Choosing moments to bound the energy of a C₁₄H₁₄ hydrocarbon with one hexagon in the Hubbard model

The molecule is C₁₄H₁₄, with the SMILES C=CC=Cc1cccc(C(=C)C=C)c1. Its 14 carbons, numbered in that order, have one π orbital each, and the 14 bonds are 1–2–…–11, 12–13, 5–14, 9–14 and 10–12. The Hamiltonian is H = −t Σ hᵢⱼ + U Σ nᵢ↑nᵢ↓, where hᵢⱼ = Σσ (c†ᵢσ cⱼσ + h.c.) hops along a bond. Here t = 1 and U = 1, so energies are in units of t.

E₀ is the lowest energy of this finite lattice model with 14 π electrons. Which of nine families of constraints raise a lower bound on it most cheaply?

Bounds are rounded outwards (lower ones down, upper ones up), and in the table of candidates, shares between 1.5% and 2% are rounded down. Unless stated otherwise, gaps and percentages come from the printed numbers.

The Hückel levels are ±2.279, ±1.863, ±1.564, ±1.170, ±1, ±0.553 and ±0.466, so 14 free electrons close a shell below a gap of 0.932, at a total of −17.79. With the interaction, the best determinant found gives E₀ ≤ −14.2880, and a matrix-product state of bond dimension 200 gives E₀ ≤ −14.5727. Their difference, 0.2847, serves as the correlation energy.

A ground state makes the matrix ⟨A†B⟩ positive semidefinite for A, B in any list of operators, and has ⟨A†(Σnᵢ − 14)⟩ = 0, so the least ⟨H⟩ under these conditions is a lower bound. The first list has 1, cᵢσ, nᵢ, nᵢ↑nᵢ↓, cᵢ↑cᵢ↓, the spins Sᵢ and their adjoints. Averaging over spin rotations and particle–hole conjugation leaves 427 unknown moments, and the bound is −17.7881, which up to rounding is no better than dropping the interaction. No state has the optimal moments found. They make atom 10 empty, single and double with probabilities p₀ = 0.000, p₁ = 1.000 and p₂ = 0.000, for which Cauchy–Schwarz limits √(⟨h₉,₁₀⟩² + ⟨h₁₀,₁₁⟩² + ⟨h₁₀,₁₂⟩²) to √(8p₁)(√p₀ + √p₂) = 0.00, yet they have √(0.740² + 1.659² + 0.827²) = 2.00.

At atom 5 the equations of motion are
  [c₅↑, H] = −c₄↑ − c₆↑ − c₁₄↑ + n₅↓c₅↑,
  [n₅↓c₅↑, H] = n₅↓c₅↑ − (n₅↓c₄↑ − S⁻₅c₄↓ + c†₄↓c₅↑c₅↓) − (n₅↓c₆↑ − S⁻₅c₆↓ + c†₆↓c₅↑c₅↓) − (n₅↓c₁₄↑ − S⁻₅c₁₄↓ + c†₁₄↓c₅↑c₅↓).
They suggest some of these nine candidates, each taken together with adjoints, spin-rotated images and i ↔ j:
- Hubbard operators: nᵢ↓cᵢ↑ on the 14 atoms
- bond hops: c†ᵢσ cⱼσ′ on the 14 bonds
- spin-dressed electrons: Sᶻᵢcⱼ↑ + S⁻ᵢcⱼ↓ on the 14 bonds
- charge-dressed electrons: nᵢcⱼ↑ on the 14 bonds
- exchange operators: Sᵢ·Sⱼ on the 14 bonds
- spin twists: Sᵢ×Sⱼ on the 14 bonds
- distant spin dressings: Sᶻᵢcₖ↑ + S⁻ᵢcₖ↓ on the 17 pairs i, k two bonds apart
- distant pairs: cᵢσ cₖσ′ on the 17 pairs i, k two bonds apart
- two-site density matrices: ρ ⪰ 0 on the 14 bonds

Each round tries every candidate left. The table gives the share of the remaining gap that it closes, and in brackets the moments that it adds. Of those that close at least 2% and a third of the round's largest share, the best per added moment is kept. A row ends when its family is kept, and too large means over 3500 moments. Nothing tried in round 6 reaches 2%, so we stop there. Figures for sets whose bounds aren't printed use unrounded values.

candidate | round 1 | round 2 | round 3 | round 4 | round 5 | round 6
Hubbard operators | 95% (133) | 92% (119)
bond hops | 83% (515) | 74% (515) | 3% (515) | 13% (498) | 7% (464)
spin-dressed electrons | 0% (347) | 55% (333) | 57% (501)
charge-dressed electrons | 61% (347) | 39% (333) | 26% (501) | 19% (797) | 13% (1125) | too large
exchange operators | 0% (259) | 0% (259) | 0% (259) | 0% (259) | 0% (259) | 0.1% (407)
spin twists | 0% (91) | 12% (91) | 0% (91) | 3% (91) | 1.5% (91) | 0.2% (239)
distant spin dressings | 0% (461) | 10% (461) | 35% (665) | 48% (1073)
distant pairs | 0% (510) | 3% (510) | 0% (476) | 0.1% (476) | 0% (445) | 0% (382)
two-site density matrices | 37% (14)

round | added | moments | largest block | seconds for the kept set | E₀ ≥ | gap/correlation energy
1 | two-site density matrices | 441 | 15 | 0.5 | −16.5988 | 712%
2 | Hubbard operators | 560 | 28 | 0.5 | −14.7365 | 58%
3 | spin-dressed electrons | 1061 | 56 | 1.1 | −14.6428 | 25%
4 | distant spin dressings | 2134 | 90 | 5.5 | −14.6090 | 13%
5 | bond hops | 2598 | 90 | 11 | −14.6066 | 12%

The spin-dressed electrons work together with the two-site density matrices: they raise the bound by under 0.001 in round 1, but by 1.106 in round 2. Once the Hubbard operators are in, the gain from bond hops falls from 1.493 to 0.005. Leaving one family out of the final set multiplies its gap by 1.01 (two-site density matrices), 7.7 (Hubbard operators), 3.1 (spin-dressed electrons), 1.80 (distant spin dressings) and 1.07 (bond hops).

Here are some uncertified moments of the optima found, beside the trial state's. Spin correlations are left out where the energy needn't fix them yet.

moment | round 1 | round 2 | round 5 | trial state
⟨n₁↑n₁↓⟩ | 0.096 | 0.165 | 0.188 | 0.192
⟨n₂↑n₂↓⟩ | 0.096 | 0.198 | 0.207 | 0.208
⟨n₃↑n₃↓⟩ | 0.074 | 0.186 | 0.205 | 0.211
⟨n₄↑n₄↓⟩ | 0.074 | 0.181 | 0.203 | 0.208
⟨n₅↑n₅↓⟩ | 0.048 | 0.205 | 0.219 | 0.224
⟨n₆↑n₆↓⟩ | 0.063 | 0.188 | 0.208 | 0.215
⟨n₇↑n₇↓⟩ | 0.063 | 0.200 | 0.211 | 0.216
⟨h₁₂⟩ | 1.572 | 1.670 | 1.702 | 1.713
⟨h₂₃⟩ | 1.223 | 0.984 | 0.944 | 0.934
⟨h₃₄⟩ | 1.417 | 1.514 | 1.569 | 1.581
⟨h₄₅⟩ | 0.991 | 0.897 | 0.865 | 0.853
⟨h₅₆⟩ | 1.166 | 1.151 | 1.172 | 1.179
⟨h₅,₁₄⟩ | 1.178 | 1.183 | 1.200 | 1.207
⟨h₆₇⟩ | 1.332 | 1.326 | 1.329 | 1.331
⟨S₁·S₂⟩ | – | – | −0.359 | −0.359
⟨S₂·S₃⟩ | – | – | −0.109 | −0.102
⟨S₃·S₄⟩ | – | – | −0.300 | −0.300
⟨S₄·S₅⟩ | – | – | −0.090 | −0.081
⟨S₅·S₆⟩ | – | – | −0.161 | −0.159
⟨S₅·S₁₄⟩ | – | – | −0.169 | −0.166

With the multipliers checked in interval arithmetic, the families kept give −14.6066 ≤ E₀ ≤ −14.5727. For other values of U, here is the bracket with the first list and Hubbard operators, and the share of it that one more family closes.

U | 2 | 4 | 8 | 16
E₀ ≤ | −11.918 | −8.154 | −4.624 | −2.404
E₀ ≥ | −12.446 | −9.317 | −5.972 | −3.334
bond hops | 3% | 5% | 4% | 2%
spin-dressed electrons | 58% | 55% | 56% | 59%
charge-dressed electrons | 23% | 20% | 20% | 17%
exchange operators | 0% | 0% | 0% | 0%
spin twists | 0% | 0% | 0% | 0%
distant spin dressings | 33% | 27% | 20% | 11%
distant pairs | 0% | 0% | 0% | 0%
two-site density matrices | 0% | 0% | 0% | 0%